Sharing out the kinetic energy in H₇⁶⁺ as a piece of the simple cubic lattice

Nuclei 1–7, each of charge 1, are fixed at (0,1,0), (0,1,2), (1,0,0), (1,0,2), (1,1,0), (1,1,1) and (1,1,2), in units of 1.5. An electron in ℝ³, at distances r₁, …, r₇ from them, has H = −½Δ − 1/r₁ − … − 1/r₇ in atomic units. How well do fragments of fewer than 7 nuclei bound its ground energy E from below?

Bounds are rounded outwards (lower ones down, upper ones up). Gaps, and the percentages of them closed, come from the printed bounds.

The point group C₂v makes the sites within {1–4} and {5,7} equivalent. The distances are
site | to 1 | to 2 | to 3 | to 4 | to 5 | to 6 | to 7
1 | 0 | 3 | 2.12 | 3.67 | 1.5 | 2.12 | 3.35
5 | 1.5 | 3.35 | 1.5 | 3.35 | 0 | 1.5 | 3
6 | 2.12 | 2.12 | 2.12 | 2.12 | 1.5 | 0 | 1.5

If H is an average of Hamiltonians with charges on fewer sites, E is at least the average of their ground energies, since H's ground state is a trial state for each of these fragments. If each fragment's weight is shared among its images under C₂v, it's enough to match the total charges 4 on {1–4}, 2 on {5,7} and 1 on {6}. Single atoms do best with charge 7 each and the weights 4/7, 2/7 and 1/7, which gives E ≥ −24.5. For more sites, a search with linear programs picks weights, and charges in steps of 0.5. Beyond pairs it skips some sets of sites, favouring the most spread out. Pairs are certified in spheroidal coordinates, larger fragments by Birman–Schwinger.

With nearest-neighbour pairs:
−½Δ − 5/r₁ − 2/r₅ (sites 1.5 apart) ≥ −13.84, weight 4/5
−½Δ − 2/r₅ − 5/r₆ (sites 1.5 apart) ≥ −13.84, weight 1/5
The charges add up: (4/5)(5) = 4 on {1–4}; (4/5)(2) + (1/5)(2) = 2 on {5,7}; (1/5)(5) = 1 on {6}. So E ≥ −(4/5)(13.84) − (1/5)(13.84) ≥ −13.84.

With all pairs:
−½Δ − 3.5/r₁ − 3.5/r₄ (sites 3.67 apart) ≥ −7.08, weight 1/7
−½Δ − 3.5/r₁ − 3.5/r₆ (sites 2.12 apart) ≥ −7.83, weight 2/7
−½Δ − 3.5/r₁ − 3.5/r₇ (sites 3.35 apart) ≥ −7.18, weight 4/7
The charges add up: (1/7)(7) + (2/7)(3.5) + (4/7)(3.5) = 4 on {1–4}; (4/7)(3.5) = 2 on {5,7}; (2/7)(3.5) = 1 on {6}. So E ≥ −(1/7)(7.08) − (2/7)(7.83) − (4/7)(7.18) ≥ −7.36.

With triples:
−½Δ − 2/r₁ − 2/r₃ − 2/r₇ (sites 2.12, 3.35, 3.35 apart) ≥ −3.73, weight 2/7
−½Δ − 2.5/r₁ − 2.5/r₃ − 2.5/r₇ ≥ −5.21, weight 2/7
−½Δ − 2.5/r₁ − 2.5/r₄ − 2.5/r₆ (sites 3.67, 2.12, 2.12 apart) ≥ −5.55, weight 2/7
−½Δ − 2.5/r₅ − 2/r₆ − 2.5/r₇ (sites 1.5, 3, 1.5 apart) ≥ −5.70, weight 1/7
The charges add up: (2/7)(4) + (2/7)(5) + (2/7)(5) = 4 on {1–4}; (2/7)(2) + (2/7)(2.5) + (1/7)(5) = 2 on {5,7}; (2/7)(2.5) + (1/7)(2) = 1 on {6}. So E ≥ −(2/7)(3.73) − (2/7)(5.21) − (2/7)(5.55) − (1/7)(5.70) ≥ −4.96.

With quadruples:
−½Δ − 1.5/r₁ − 1.5/r₂ − 1.5/r₃ − 1.5/r₄ (sites 3, 2.12, 3.67, 3.67, 2.12, 3 apart) ≥ −3.02, weight 1/9
−½Δ − 2/r₁ − 2/r₃ − 1.5/r₆ − 2/r₇ (sites 2.12, 2.12, 3.35, 2.12, 3.35, 1.5 apart) ≥ −4.66, weight 2/3
−½Δ − 1.5/r₁ − 1.5/r₄ − 1.5/r₅ − 1.5/r₇ (sites 3.67, 1.5, 3.35, 3.35, 1.5, 3 apart) ≥ −3.35, weight 2/9
The charges add up: (1/9)(6) + (2/3)(4) + (2/9)(3) = 4 on {1–4}; (2/3)(2) + (2/9)(3) = 2 on {5,7}; (2/3)(1.5) = 1 on {6}. So E ≥ −(1/9)(3.02) − (2/3)(4.66) − (2/9)(3.35) ≥ −4.19.

All 7 nuclei together, with 12 Sturmian shells each, give −3.8000 ≤ E ≤ −3.7940 in 2.1 s. Gaps are measured from −3.7940.
fragments | site sets tried | lower | gap/(−E) | previous gap closed | added time
atoms | 3 | −24.5 | 546% | – | –
nearest-neighbour pairs | 2 | −13.84 | 265% | 51% | 0.3 s
all pairs | 8 | −7.36 | 94% | 65% | 0.4 s
triples | 9 | −4.96 | 31% | 67% | 11 s
quadruples | 8 | −4.19 | 10% | 66% | 11 s

By weight, the chosen pairs are 3.04 apart, against 2.45 over all 21 pairs. Searching again without one pair and its equivalents takes −7.36 to −7.58 for {1,6}, −7.39 for {1,4} and −7.36 for {1,7}. The pair bound lets each fragment choose its own state, with these uncertified moments:
state | ⟨−½Δ⟩ | ⟨1/r⟩ at 1–4 | ⟨1/r⟩ at 5,7 | ⟨1/r⟩ at 6
{1,4}, charges 3.5, 3.5 | 6.12 | 1.89 | – | –
{1,6}, charges 3.5, 3.5 | 5.89 | 1.96 | – | 1.96
{1,7}, charges 3.5, 3.5 | 6.11 | 1.90 | 1.90 | –
all 7 | 0.79 | 0.529 | 0.712 | 1.05
On average they pay 6.05 of kinetic energy for 13.4 of attraction, where the real state pays 0.79 for 4.6.

The nuclei repel by at least 9.565, so the −7.36 from all pairs, unlike the atoms' bound, puts this geometry above −0.5, the energy of hydrogen and 6 distant bare nuclei.